H₅⁴⁺ as an irregular planar cluster, lowest π state: a lower bound from the local energy of a combination of Slater functions

An electron moves around these fixed nuclei, with positions (x, y, z) in bohr:
  1: charge 1 at (1, 3.9, 0)
  2: charge 1 at (−3.9, 2.5, 0)
  3: charge 1 at (−5.1, −3.2, 0)
  4: charge 1 at (1.4, −2.1, 0)
  5: charge 1 at (6.5, −1.1, 0)
E is the lowest level that is odd in z. In atomic units, without the constant repulsion between the nuclei, H = −∇²/2 + V, where V is the sum over the nuclei of −(charge)/(distance from the nucleus). The lowest such state is χ = z times a positive function, as it has no nodes beyond those that its symmetry forces. Since ∇²χ = 0, ∇²(χf) = χΔf, where Δf = ∇²f + 2∇χ·∇f/χ.
A variational calculation with many Gaussians gives E ≈ −0.7563 (computed). The task is to prove a lower bound without a basis set.

Terms that are alike share a coefficient, and are written as sums:
  Σ is over all the nuclei
  Σ_A is over nucleus 1
  Σ_F is over nucleus 5
  Σ_O is over the pair (3, 4), 6.6 apart
  Σ_P is over the pair (2, 4), 7.0 apart
Inside a sum, a is the electron's distance from the first nucleus and b from the second. So |∇a| = 1 and Δa = 4/a, and c = ∇a·∇b is the cosine of the angle between the directions to the two nuclei. Also r² = x² + y² + z².

For a positive function P, which may have cusps but no kink across a surface, the local energy of φ = χP is
  W = Hφ/φ = V − ΔP/(2P).
For any state ψ of this symmetry, integration by parts gives ⟨ψ|H − W|ψ⟩ = ∫|∇ψ − ψ∇φ/φ|²/2 ≥ 0, so E ≥ inf W (Barta's inequality). If P is a linear combination of fixed functions, W ≥ a given bound is one linear constraint on the coefficients for each point, so the best bound comes from linear programs, and needs no integrals. Only a few constraints are active. Adding a multiple of f to P changes W at the rate ((V − W)f − Δf/2)/P. The sum of these rates, weighted by the active constraints' Lagrange multipliers, is the rate at which the best bound starts to change, so it gives the coefficient's sign. The exception is an f that outgrows P far away, as a negative coefficient would then make P negative. Limits are for ε → 0⁺. Where W diverges, the constraint is that its leading coefficient is not negative, and the rates are those of that coefficient. The rates use the printed coefficients. Multipliers and optimized values are only computed. The multipliers add up to 1, apart from those where W diverges, and negligible ones are left out. “Proved” means that P > 0 and W ≥ the bound were verified for all configurations by interval arithmetic on boxes, with 1/r as a coordinate far away, and with each pole bounded through its coefficient. Proved bounds are rounded down, and the gaps and their percentages come from the bounds and E as printed.

Far away, W tends to −k²/2 if P falls off as exp(−kr), so the bound can only approach E if k ≤ √(−2E) ≈ 1.23. Start with equal orbitals on all the nuclei, P = Σ(exp(−1.1a)). At a nucleus, W has a pole with coefficient 2.2/P minus the charge. For one nucleus of each kind:
  nucleus 1: P ≈ 1.005, coefficient 1.189
  nucleus 2: P ≈ 1.006, coefficient 1.187
  nucleus 3: P ≈ 1.002, coefficient 1.196
  nucleus 4: P ≈ 1.006, coefficient 1.187
  nucleus 5: P ≈ 1.004, coefficient 1.191
No pole is negative, and E ≥ −1.15 is proved, which leaves a gap of 0.39 to the computed E. W is lowest at (−0.8, 0.6, 0), 3.5 from nucleus 4, which is constraint (1).

Each new term comes from a scan of simple ones, with exponents and constants sized from the variational calculation. Every candidate in turn is added, with all the coefficients roughly optimized, and is set aside if that fails or makes them very large. One of the rest is picked by how close its bound comes to the computed E, with a penalty for a long formula. The other candidates shown are sampled afterwards, favouring those that gain, but leaving out any that beat it or nearly tie. Pairs of the candidates shown are tried too, though some may be skipped. A pair is kept only if it looks clearly better than those tried that include the term picked and have no tiny coefficient. These tries are reported only when they are adopted.

Round 1. About 210 candidates are tried for a term βf, including these:
  f = Σ_O(a exp(−1.1b)), Δf = Σ_O((4/a − 4.4a/b + 1.21a − 2.2c) exp(−1.1b)). It outgrows P far away, so β ≥ 0.
  f = exp(−1.1√(30 + r²)), Δf = (1.21r²/(30 + r²) + 1.1r²/((30 + r²)√(30 + r²)) − 5.5/√(30 + r²)) exp(−1.1√(30 + r²)).
  f = Σ_P((a + b) exp(−0.55a − 0.55b)), Δf = Σ_P((4/a − 2.2(a + b)/a + 4/b − 2.2(a + b)/b − 2.2(1 + c) + 0.605(1 + c)(a + b)) exp(−0.55a − 0.55b)). It outgrows P far away, so β ≥ 0.
  f = exp(−1.1√(10 + r²)), Δf = (1.21r²/(10 + r²) + 1.1r²/((10 + r²)√(10 + r²)) − 5.5/√(10 + r²)) exp(−1.1√(10 + r²)).
With all the coefficients optimized again:
  f | rate at (1) | best β | bound
  Σ_O(a exp(−1.1b)) | −0.048 | no gain (meaning under about 1% of what is left to gain)
  exp(−1.1√(30 + r²)) | 0.018 | 84 | −0.96
  Σ_P((a + b) exp(−0.55a − 0.55b)) | 1.1 | 4.6 | −1.00
  exp(−1.1√(10 + r²)) | 0.34 | 10 | −0.98
Keep exp(−1.1√(30 + r²)), so that P = Σ(exp(−1.1a)) + β exp(−1.1√(30 + r²)).
With β = 90, E ≥ −0.96 is proved, which leaves a gap of 0.20.
At the optimum, the active constraint is:
  (1) (−1.4, 3, 0), 2.5 from nucleus 2: multiplier 1

Round 2. About 210 candidates are tried for a term γf, including these:
  f = z² exp(−1.1√(10 + r²))/(10 + r²), Δf = (6/(10 + r²) − 9.9z²/((10 + r²)√(10 + r²)) − 18z²/(10 + r²)² + 1.21r²z²/(10 + r²)² + 5.5r²z²/((10 + r²)²√(10 + r²)) + 8r²z²/(10 + r²)³) exp(−1.1√(10 + r²)).
  f = Σ_A(exp(−1.1a)/(10 + a)), Δf = Σ_A((−4.4/(a(10 + a)) + 1.21/(10 + a) − 4/(a(10 + a)²) + 2.2/(10 + a)² + 2/(10 + a)³) exp(−1.1a)).
  f = Σ_F(exp(−1.1a)), Δf = Σ_F((1.21 − 4.4/a) exp(−1.1a)).
  f = Σ_O(exp(−0.22a − 0.88b)), Δf = Σ_O((−0.88/a − 3.52/b + 0.0484(17 + 8c)) exp(−0.22a − 0.88b)).
  f = Σ_A(a exp(−2a)), Δf = Σ_A((4/a − 12 + 4a) exp(−2a)).
With all the coefficients optimized again:
  f | rate at (1) | best γ | bound
  z² exp(−1.1√(10 + r²))/(10 + r²) | −0.0046 | −25 | −0.926
  Σ_A(exp(−1.1a)/(10 + a)) | −0.00058 | no gain
  Σ_F(exp(−1.1a)) | −0.00017 | no gain
  Σ_O(exp(−0.22a − 0.88b)) | −0.0024 | −0.99 | −0.957
  Σ_A(a exp(−2a)) | −0.016 | −1.2 | −0.957
Keep z² exp(−1.1√(10 + r²))/(10 + r²), so that P = Σ(exp(−1.1a)) + β exp(−1.1√(30 + r²)) + γz² exp(−1.1√(10 + r²))/(10 + r²).
With γ = −30 and β = 250, E ≥ −0.928 is proved, which leaves a gap of 0.17.
At the optimum, the active constraints are:
  (1) (−4.8, −0.3, 0), 2.9 from nuclei 2 and 3: multiplier 0.76
  (2) (4, −1.5, 0), 2.5 from nucleus 5: multiplier 0.17
  (3) (0, 0, 2.7), 3.7 from nucleus 4: multiplier 0.07

Round 3. So far k = 1.1. Try other values in P = Σ(exp(−ka)) + β exp(−k√(30 + r²)) + γz² exp(−k√(10 + r²))/(10 + r²), optimizing the coefficients for each:
  k = 0.88: −0.897
  k = 0.98: −0.905
  k = 1: −0.907
  k = 1.1: −0.926
  k = 1.2: −0.960
Keep k = 0.88, so that P = Σ(exp(−0.88a)) + β exp(−0.88√(30 + r²)) + γz² exp(−0.88√(10 + r²))/(10 + r²).
With γ = −10 and β = 60, E ≥ −0.898 is proved, which leaves a gap of 0.14.

So far, P = Σ(exp(−0.88a)) + 60 exp(−0.88√(30 + r²)) − 10z² exp(−0.88√(10 + r²))/(10 + r²)
gives E ≥ −0.898. The gap is 19% of the binding energy, −E.

The search went further. Those steps are left out, as each gained little or was not proved, but they did lead to a better bound. The best one proved is E ≥ −0.888, which leaves a gap of 0.13, and comes from
  P = Σ(exp(−0.88a)) + 62 exp(−0.88√(30 + r²)) − 6z² exp(−0.88√(10 + r²))/(10 + r²) − 60z² exp(−0.88√(30 + r²))/(30 + r²).